A ladder of bounds on the lowest ¹A₁, ³A₁ and ³B₂ levels of LiHeH₂⁵⁺ (centred triangle, R = 1.25 bohr)

Two electrons move in the continuum around fixed nuclei: He, H(1) and H(2) form an equilateral triangle, at a distance R from Li at its centre, where R = 1.25. In atomic units Ĥ = h₁ + h₂ + 1/r₁₂, with h = −∇²/2 − 3/r_Li − 2/r_He − 1/r_H(1) − 1/r_H(2). Energies omit the nuclear repulsion, 2·3/1.25 + 6/1.25 + 1/2.165 + 2·2/2.165 ≈ 11.909. The point group is C2v, with Li at (0, 0, −0.18), He at (0, 0, 1.07), H(1) at (0, 1.08, −0.80) and H(2) at (0, −1.08, −0.80). In each of the sectors ¹A₁ (totally symmetric), ³A₁ and ³B₂ (transforming like y), the levels are E₀ ≤ E₁ ≤ …, with each multiplet counted once. Enclose E₀.

Bounds are rounded outwards (lower ones and ρ down, upper ones up). Percentage gaps come from the printed numbers.

The simplest bound unites the centres. With the hydrogen-like g_A = −∇²/2 − 7/r_A, h = (3/7)g_Li + (2/7)g_He + (1/7)g_H(1) + (1/7)g_H(2), so dropping the repulsion and filling each g's shells gives at least −49 for singlets (1s²) and −30.625 for triplets (1s 2s). The states of h below −1.12 are counted by the eigenvalues above 1 of its Birman–Schwinger kernel. Expanding that in 2024 Sturmians, with a bound on the rest, shows that eigenvalue number 31 is at most 0.973, so there are only 30: 13×a₁ + 7×b₂ + 7×b₁ + 3×a₂. Gaussian orbitals |i⟩ approximate those, and 4×a₁ + 2×b₂ + 2×b₁ + a₂ more allow for correlation. Bounds on their residuals prove h ≥ Σ eᵢ|i⟩⟨i| − 1.12(1 − P), where P projects on all 39. These are the main ones used below, with their radius about the centre of charge, their mean inverse distance from each kind of centre (which shows where they sit) and their e:

orbital | √⟨r²⟩ | ⟨1/r_Li⟩ | ⟨1/r_He⟩ | ⟨1/r_H(1)⟩ | e
1a₁ | 0.599 | 2.97 | 0.86 | 0.79 | −7.737
2a₁ | 1.19 | 1.01 | 2.09 | 0.53 | −5.069
1b₂ | 1.31 | 0.98 | 0.63 | 0.94 | −4.015
3a₁ | 1.54 | 1.07 | 0.54 | 0.93 | −3.650
4a₁ | 1.6 | 0.80 | 0.84 | 0.61 | −2.768
2b₂ | 1.7 | 0.67 | 0.73 | 0.69 | −2.700
5a₁ | 2.0 | 0.60 | 0.58 | 0.57 | −2.350
3b₂ | 2.5 | 0.59 | 0.44 | 0.51 | −2.069
4b₂ | 2.6 | 0.45 | 0.49 | 0.47 | −1.621

¹A₁ has 17·18/2 (a₁⊗a₁) + 9·10/2 (b₂⊗b₂) + 9·10/2 (b₁⊗b₁) + 4·5/2 (a₂⊗a₂) = 253 configurations. ³A₁ has 17·16/2 (a₁⊗a₁) + 9·8/2 (b₂⊗b₂) + 9·8/2 (b₁⊗b₁) + 4·3/2 (a₂⊗a₂) = 214 configurations. ³B₂ has 17·9 (a₁⊗b₂) + 9·4 (b₁⊗a₂) = 189 configurations. Without repulsion a configuration has its bare energy, the sum of its e. A state with an electron outside P is only known to lie above −7.737 − 1.12 = −8.857, a ceiling on every bound from these orbitals. Bazley's projection restores part of the repulsion: by Cauchy–Schwarz, 1/r₁₂ is at least the operator that is (Q r₁₂ Q)⁻¹ on a set Q of configurations and 0 elsewhere, so that replacement lowers every level.

Alone in Q, a configuration is lifted by 1/⟨r₁₂⟩, which is less than its true ⟨1/r₁₂⟩, while the others stay at their bare energies. The lowest few are:

sector | configuration | bare | ⟨r₁₂⟩ | bare + 1/⟨r₁₂⟩ | ⟨1/r₁₂⟩
¹A₁ | (1a₁)² | −7.737 − 7.737 = −15.474 | 0.7399 | −14.12 | 1.85
¹A₁ | 1a₁ 2a₁ | −7.737 − 5.069 = −12.806 | 1.236 | −12.00 | 1.06
¹A₁ | 1a₁ 3a₁ | −7.737 − 3.650 = −11.387 | 1.452 | −10.70 | 0.988
¹A₁ | 1a₁ 4a₁ | −7.737 − 2.768 = −10.505 | 1.609 | −9.88 | 0.799
³A₁ | 1a₁ 2a₁ | −7.737 − 5.069 = −12.806 | 1.395 | −12.09 | 0.813
³A₁ | 1a₁ 3a₁ | −7.737 − 3.650 = −11.387 | 1.516 | −10.73 | 0.762
³A₁ | 1a₁ 4a₁ | −7.737 − 2.768 = −10.505 | 1.640 | −9.90 | 0.718
³A₁ | 1a₁ 5a₁ | −7.737 − 2.350 = −10.087 | 2.000 | −9.59 | 0.585
³B₂ | 1a₁ 1b₂ | −7.737 − 4.015 = −11.752 | 1.385 | −11.03 | 0.843
³B₂ | 1a₁ 2b₂ | −7.737 − 2.700 = −10.437 | 1.756 | −9.87 | 0.654
³B₂ | 1a₁ 3b₂ | −7.737 − 2.069 = −9.806 | 2.420 | −9.39 | 0.525
³B₂ | 1a₁ 4b₂ | −7.737 − 1.621 = −9.358 | 2.521 | −8.96 | 0.453

With Q made of all configurations of the lowest orbitals (43 s in all), each sector's first two levels are bounded as follows:

orbitals | size of Q in ¹A₁ | E₀ ≥ | E₁ ≥ | size of Q in ³A₁ | E₀ ≥ | E₁ ≥ | size of Q in ³B₂ | E₀ ≥ | E₁ ≥
1 | 1 | −14.123 | −12.806 | 0 | −12.806 | −11.387 | 0 | −11.752 | −10.437
2 | 3 | −14.097 | −11.954 | 1 | −12.089 | −11.387 | 0 | −11.752 | −10.437
3 | 4 | −14.092 | −11.954 | 1 | −12.089 | −11.387 | 2 | −11.028 | −10.437
4 | 7 | −14.043 | −11.951 | 3 | −12.078 | −10.724 | 3 | −11.019 | −10.437
6 | 12 | −14.036 | −11.943 | 6 | −12.074 | −10.723 | 4 | −11.017 | −10.437
9 | 21 | −14.035 | −11.934 | 12 | −12.070 | −10.722 | 10 | −11.014 | −9.866
13 | 34 | −14.026 | −11.913 | 21 | −12.058 | −10.718 | 21 | −10.991 | −9.864
30 | 153 | −14.005 | −11.900 | 123 | −12.050 | −10.695 | 112 | −10.982 | −9.846
34 | 198 | −13.992 | −11.886 | 164 | −12.045 | −10.693 | 144 | −10.980 | −9.830
39 | 253 | −13.908 | −11.845 | 214 | −12.024 | −10.666 | 189 | −10.961 | −9.826

For a normalized ψ of K symmetrized correlated Gaussians, λ = ⟨Ĥ⟩ is an upper bound and r = (Ĥ − λ)ψ is the residual. If λ < ρ ≤ E₁, then (Ĥ − E₀)(Ĥ − ρ) ≥ 0, which gives Temple's E₀ ≥ λ − ‖r‖²/(ρ − λ). Even with half its kinetic energy, h is certified to stay above −13.2. So with T the electrons' kinetic energy and any s > 0, Ĥ + c ≥ (T + s)/2 for c = 26.4 + s/2. Dividing the product by Ĥ + c discounts the residual's short wavelengths, and gives the weighted bound E₀ ≥ λ − μ(ρ + c)/(ρ − λ) for a certified μ ≥ 2⟨r|(T + s)⁻¹|r⟩. Both norms are rounded up far enough to cover the rounding of λ.

¹A₁ has ρ = −11.845, s = 5 and c = 28.9:

K | λ | ‖r‖² | μ | Temple's bound | weighted bound | seconds
4 | −13.659 | 25.6 | 0.193 | −27.8 | −15.474 | 0.1
8 | −13.736 | 18.1 | 0.0742 | −23.31 | −14.406 | 0.3
16 | −13.762 | 11.8 | 0.0184 | −19.92 | −13.926 | 0.6
32 | −13.7690 | 5.30 | 0.00297 | −16.53 | −13.7954 | 1.3
64 | −13.77013 | 2.18 | 0.000352 | −14.91 | −13.77325 | 4.8
128 | −13.770250 | 0.694 | 3.17×10⁻⁵ | −14.131 | −13.770531 | 14
256 | −13.7702603 | 0.360 | 4.63×10⁻⁶ | −13.958 | −13.7703014 | 58

In the last row ρ − λ = 1.9252603, so the weighted bound subtracts 4.63×10⁻⁶·17.055/1.9252603 ≤ 0.0000411.

³A₁ has ρ = −10.666, s = 5 and c = 28.9:

K | λ | ‖r‖² | μ | Temple's bound | weighted bound | seconds
4 | −11.866 | 22.3 | 0.206 | −30.5 | −14.997 | 0.09
8 | −11.957 | 14.8 | 0.0763 | −23.5 | −13.035 | 0.2
16 | −11.991 | 9.35 | 0.0223 | −19.05 | −12.298 | 0.5
32 | −12.0010 | 5.03 | 0.00405 | −15.77 | −12.0564 | 1.1
64 | −12.00251 | 2.15 | 0.000517 | −13.62 | −12.00957 | 3.8
128 | −12.002698 | 0.811 | 5.46×10⁻⁵ | −12.610 | −12.003443 | 14
256 | −12.0027176 | 0.349 | 6.51×10⁻⁶ | −12.264 | −12.0028065 | 56

In the last row ρ − λ = 1.3367176, so the weighted bound subtracts 6.51×10⁻⁶·18.234/1.3367176 ≤ 0.0000889.

³B₂ has ρ = −9.826, s = 5 and c = 28.9:

K | λ | ‖r‖² | μ | Temple's bound | weighted bound | seconds
4 | −10.823 | 16.3 | 0.144 | −27.2 | −13.578 | 0.1
8 | −10.900 | 10.6 | 0.0558 | −20.77 | −11.891 | 0.2
16 | −10.925 | 5.08 | 0.0173 | −15.55 | −11.226 | 0.5
32 | −10.9322 | 3.29 | 0.00372 | −13.91 | −10.9964 | 1.3
64 | −10.93372 | 1.43 | 0.000479 | −12.23 | −10.94197 | 3.9
128 | −10.93390 | 0.524 | 7.25×10⁻⁵ | −11.407 | −10.93515 | 13
256 | −10.933923 | 0.305 | 1.25×10⁻⁵ | −11.210 | −10.934139 | 52

In the last row ρ − λ = 1.107923, so the weighted bound subtracts 1.25×10⁻⁵·19.074/1.107923 ≤ 0.000216.

Here are the lower bounds together. In brackets is each one's gap to the best upper bound, relative to the ionization energy (the ion's ground energy, from a separate trial function, less this level's upper bound: −7.728 + 13.770 = 6.042 for ¹A₁, −7.728 + 12.002 = 4.274 for ³A₁, −7.728 + 10.933 = 3.205 for ³B₂).

method | ¹A₁ | ³A₁ | ³B₂
united centres | −49 (583%) | −30.625 (436%) | −30.625 (614%)
bare | −15.474 (28%) | −12.806 (19%) | −11.752 (26%)
Bazley, one configuration | −14.123 (5.8%) | −12.089 (2.0%) | −11.030 (3.0%)
Bazley, 39 orbitals | −13.908 (2.3%) | −12.024 (0.50%) | −10.961 (0.84%)
Temple | −13.958 (3.1%) | −12.264 (6.1%) | −11.210 (8.6%)
weighted | −13.7703014 (0.00068%) | −12.0028065 (0.0021%) | −10.934139 (0.0067%)
E₀ ∈ | [−13.7703014, −13.7702603] | [−12.0028065, −12.0027176] | [−10.934139, −10.933923]

³A₁ − ¹A₁ is in [1.7674538, 1.7675838], and the first row whose bound on ³A₁ proves that order is "bare". ³B₂ − ¹A₁ is in [2.8361213, 2.8363784], and the first row whose bound on ³B₂ proves that order is "bare". Adding at least 11.909 for the centres puts ¹A₁ above −1.862, at least 5.360 above separated ground-state Li⁺ + He²⁺ + H⁺ + H⁺ (at most −(3 − 5/16)² ≤ −7.222, by a screened 1s² trial function). Adding at least 11.909 for the centres puts ³A₁ above −0.094, at least 6.406 above separated ground-state Li²⁺ + He⁺ + H⁺ + H⁺ (−9/2 − 2 = −6.5). The lowest triplet is ³A₁, as the same methods give ³B₂ ≥ −10.934139, ³B₁ ≥ −10.545 and ³A₂ ≥ −9.449. The last trial functions have these means, which are not bounds (Σ runs over the electrons, and equivalent centres are averaged):

state | kinetic energy | r₁₂ | 1/r₁₂ | Σ1/r_Li | Σ1/r_He | Σ1/r_H(1)
¹A₁ | 7.253 | 0.880 | 1.529 | 5.267 | 1.824 | 1.551
³A₁ | 7.379 | 1.46 | 0.772 | 3.889 | 2.934 | 1.309
³B₂ | 6.035 | 1.50 | 0.776 | 3.791 | 1.472 | 1.714